Partition function of an Ising spin glass on a small-world ring

Spins σ = ±1 on sites a to o have H = −ΣJσσ′ over 21 bonds.
J = 1: ah, bc, be, hi, ij, jk, lm, mn, no
J = −1: ab, ad, am, ao, bk, cd, de, ef, eg, fg, gh, kl
Bound ln Z at kT = 2.

Bounds are rounded outwards (lower ones down, upper ones up), and the gaps between them come from the printed numbers.

As a trial state, keep only the tree ah, am, ao, bc, bk, cd, de, fg, gh, hi, ij, kl, lm, no. Correlations multiply along it, with t = tanh(1/2) = 0.4621, so the other bonds' J⟨σσ⟩ are: ab via mlk, t⁴; ad via mlkbc, −t⁶; be via cd, t³; ef via dcbklmahg, t¹⁰; eg via dcbklmah, −t⁹; jk via ihaml, t⁶; mn via ao, t³. Gibbs–Bogoliubov adds (2t³ + t⁴ − t⁹ + t¹⁰)/T to 15 ln 2 + 14 ln cosh(1/2), so ln Z ≥ 12.200. Retuning the tree's correlations gives 12.247, with am moving most, to −0.63.

If a random tree contains each bond with probability ρ, then H is the mean of tree models with couplings J/ρ, and convexity bounds ln Z from above. With the two trees
ad, bc, bk, cd, de, ef, fg, gh, hi, ij, kl, lm, mn, no
ab, ad, ah, am, ao, bc, be, ef, eg, hi, ij, jk, kl, no
equally likely, ln Z ≤ 15 ln 2 + 7 ln cosh(1) + 7 ln cosh(1/2) ≤ 14.275. Over all 10,473 spanning trees, ρ is the effective resistance: it runs from about 0.50 on ab to about 0.78 on hi. The unrounded values give 14.050.

Any n sites can hold Σρ ≤ n − 1, and within that limit the best ρ evens out |J|/ρ. Taking the densest part each time, and then contracting it, gives the bonds among a, b, c, d, e, f, g, h, with Σ|J| = 11 for seven tree bonds; then the rest, with Σ|J| = 10 for seven tree bonds. So ln Z ≤ 15 ln 2 + 7 ln cosh(11/14) + 7 ln cosh(5/7) ≤ 14.019, whatever the signs.

Splitting Z by the relative signs of some spins merges them into one, which feels the sum of their fields. Each line bounds one branch's ln Z with its own best ρ, after any constant ΣJσσ′/T among the merged spins.
b = d: field −2a − k; 14 ln 2 + ln cosh(1) + 2 ln cosh(3/4) + 5 ln cosh(7/10) + 3 ln cosh(2/3) + ln cosh(1/2) ≤ 12.5333
b = −d: field 2c + 2e − k; 14 ln 2 + 2 ln cosh(1) + 2 ln cosh(3/4) + 9 ln cosh(2/3) ≤ 12.9555
b = d = j: field −2a + i; 13 ln 2 + ln cosh(1) + 4 ln cosh(3/4) + 3 ln cosh(2/3) + 3 ln cosh(1/2) ≤ 11.461
b = d = −j: field −2a − i − 2k; 13 ln 2 + 2 ln cosh(1) + 8 ln cosh(3/4) + ln cosh(1/2) ≤ 12.065
b = −d = j: field 2c + 2e + i; 13 ln 2 + 2 ln cosh(1) + 4 ln cosh(3/4) + 3 ln cosh(2/3) + 3 ln cosh(1/2) ≤ 11.895
b = −d = −j: field 2c + 2e − i − 2k; 13 ln 2 + 3 ln cosh(1) + 4 ln cosh(3/4) + 5 ln cosh(7/10) ≤ 12.482
b = d = j = h: field −a − g + 2i; 12 ln 2 + ln cosh(1) + 2 ln cosh(3/4) + 3 ln cosh(2/3) + 4 ln cosh(1/2) ≤ 10.3710
b = d = j = −h: field −3a + g; 12 ln 2 + ln cosh(3/2) + 2 ln cosh(3/4) + 3 ln cosh(2/3) + 3 ln cosh(1/2) ≤ 10.6726
b = d = −j = h: field −a − g − 2k; 12 ln 2 + ln cosh(1) + 2 ln cosh(3/4) + 5 ln cosh(7/10) + ln cosh(1/2) ≤ 10.5246
b = d = −j = −h: field −3a + g − 2i − 2k; 12 ln 2 + ln cosh(3/2) + 2 ln cosh(1) + 6 ln cosh(3/4) + ln cosh(1/2) ≤ 11.7105
b = −d = j = h: field a + 2c + 2e − g + 2i; 12 ln 2 + 5 ln cosh(1) + 3 ln cosh(2/3) + 3 ln cosh(1/2) ≤ 11.4695
b = −d = j = −h: field −a + 2c + 2e + g; 12 ln 2 + 4 ln cosh(1) + 3 ln cosh(2/3) + 3 ln cosh(1/2) ≤ 11.0357
b = −d = −j = h: field a + 2c + 2e − g − 2k; 12 ln 2 + 5 ln cosh(1) + 5 ln cosh(7/10) ≤ 11.6231
b = −d = −j = −h: field −a + 2c + 2e + g − 2i − 2k; 12 ln 2 + 6 ln cosh(1) + 5 ln cosh(7/10) ≤ 12.0569
The table sums Z over these branches and those of further splits, giving each its own retuned tree for the lower bound. The spins are picked greedily for the upper bound, in an untimed search. Gaps are relative to ln Z − 15 ln 2, which by enumeration is 2.440.
spins merged | ln Z ≥ | ln Z ≤ | gap | time
bd | 12.470 | 13.460 | 41% | 0.1 s
bdj | 12.534 | 13.428 | 37% | 0.2 s
bdjh | 12.612 | 13.424 | 33% | 0.4 s
bdjhe | 12.660 | 13.237 | 24% | 0.6 s
bdjhef | 12.690 | 13.016 | 13% | 1 s
bdjhefo | 12.743 | 12.998 | 10% | 2 s
bdjhefom | 12.816 | 12.941 | 5.1% | 2 s

Of one ring of 3 bonds, that one is frustrated; of four rings of 4 bonds, abcd and abed are frustrated. Enumeration gives the levels −17 (×2), −15 (×20), −13 (×76), −11 (×298), … and ln Z = 12.837. Bethe's choice ρ = 1 gives 12.920. At other temperatures, without branching, ln Z is bounded as follows.
T | tree ≥ | exact | reweighted ≤
8 | 10.50 | 10.56 | 10.65
4 | 10.83 | 11.03 | 11.37
1 | 18.36 | 18.98 | 22.38
1/2 | 34.76 | 34.87 | 42.73